Casimir bounds for Fe₄ as a square with coupled diagonals

All 4 sites are Fe³⁺ (s = 5/2). H = Σ J Sᵢ·Sⱼ over 6 bonds (model values, cm⁻¹):
J = 30 on 1–3, 2–4
J = 20 on 1–2, 1–4, 2–3, 3–4
Bound E₀, the lowest of its 1296 energies, by splitting H into solvable pieces.

Bounds are rounded outwards (lower ones down, upper ones up). Gaps come from the printed bounds.

If H is a sum of pieces, E₀ is at least the sum of their lowest eigenvalues. S(A) sums the spins on the sites A, so S(A)² = Σ s(s+1) + 2Σ Sᵢ·Sⱼ. Two such spins of sizes a and b, coupled to c (written a ⊗ b → c), have S(A)·S(B) = [c(c+1) − a(a+1) − b(b+1)]/2. Images are under the 8 symmetries generated by (2 4) and (1 2)(3 4).

Minimizing each bond, E₀ ≥ −4×20×(5/2)×(5/2 + 1) − 2×30×(5/2)×(5/2 + 1) = −1225. That would need S₁·S(2,3,4) = −3×8.75 = −26.25, below its minimum −21.25.

A star is a site with some of its neighbours. A linear program shares the couplings among stars:
  5 S₁·S(2,3,4) ≥ −5×(5/2)×(15/2 + 1) = −106.25; likewise S₂·S(1,3,4), S₃·S(1,2,4) and S₄·S(1,2,3)
  5 S₁·S(2,3) ≥ −5×(5/2)×(5 + 1) = −75 [8 images]
Pairs in several pieces get their full J: 4×5 = 20 on 1–2; 6×5 = 30 on 1–3 (and pairs equivalent by symmetry). So E₀ ≥ −4×106.25 − 8×75 = −1025. No weights do better: ⟨Sᵢ·Sⱼ⟩ = −6.25 on 1–2, 1–4, 2–3, 3–4; −8.75 on 1–3, 2–4 obeys all such inequalities at this energy. But it makes S(1,2,3,4)² = 35 + 2×(−4×6.25 − 2×8.75) = −50, below its minimum 0.

Adding triangles and tetrahedra:
  10 S(1,2,3,4)² ≥ 0
  10 S₁·S₃ ≥ −10×(5/2)×(5/2 + 1) = −87.5; likewise S₂·S₄
Pairs in several pieces get their full J: 20 + 10 = 30 on 1–3 (and pairs equivalent by symmetry). Subtract the squares' s(s+1) terms, 40×8.75 = 350. So E₀ ≥ −2×87.5 − 350 = −525.

Any state's mean energy bounds E₀ from above. A collinear state with 2, 3 down frustrates 1–4, 2–3 and gives −2×187.5 − 2×125 + 2×125 = −375. In a coupled state Sᵢ acts as gᵢS(A) (projection theorem), with g = 1 at first. Joining A to B adds the energy K times the product S(A)·S(B), where K = Σ J gᵢgⱼ over the bonds between them:
  S₁ with S₃, 5/2 ⊗ 5/2 → 0: product (0 − 8.75 − 8.75)/2 = −8.75, K = 30, energy −262.5.
  S₂ with S₄, 5/2 ⊗ 5/2 → 0: product (0 − 8.75 − 8.75)/2 = −8.75, K = 30, energy −262.5.
So E₀ ≤ −2×262.5 = −525, with S = 0.

method | certified E₀ | relative gap to −525.00
6 bonds | ≥ −1225.00 | 133%
+ 16 stars | ≥ −1025.00 | 95.2%
+ 5 triangles and tetrahedra | ≥ −525.00 | 0
SDP, ⟨O†O⟩ ≥ 0 for O linear in the spins (2 moments, <0.1 s) | ≥ −525.001 | <0.001%
SDP, O quadratic (8 moments, <0.1 s) | ≥ −525.001 | <0.001%
collinear | ≤ −375.00 | 29%
coupled | ≤ −525.00 | 0

The bounds meet: E₀ = −525 cm⁻¹ exactly, and the coupled state minimizes every piece of the last split at once.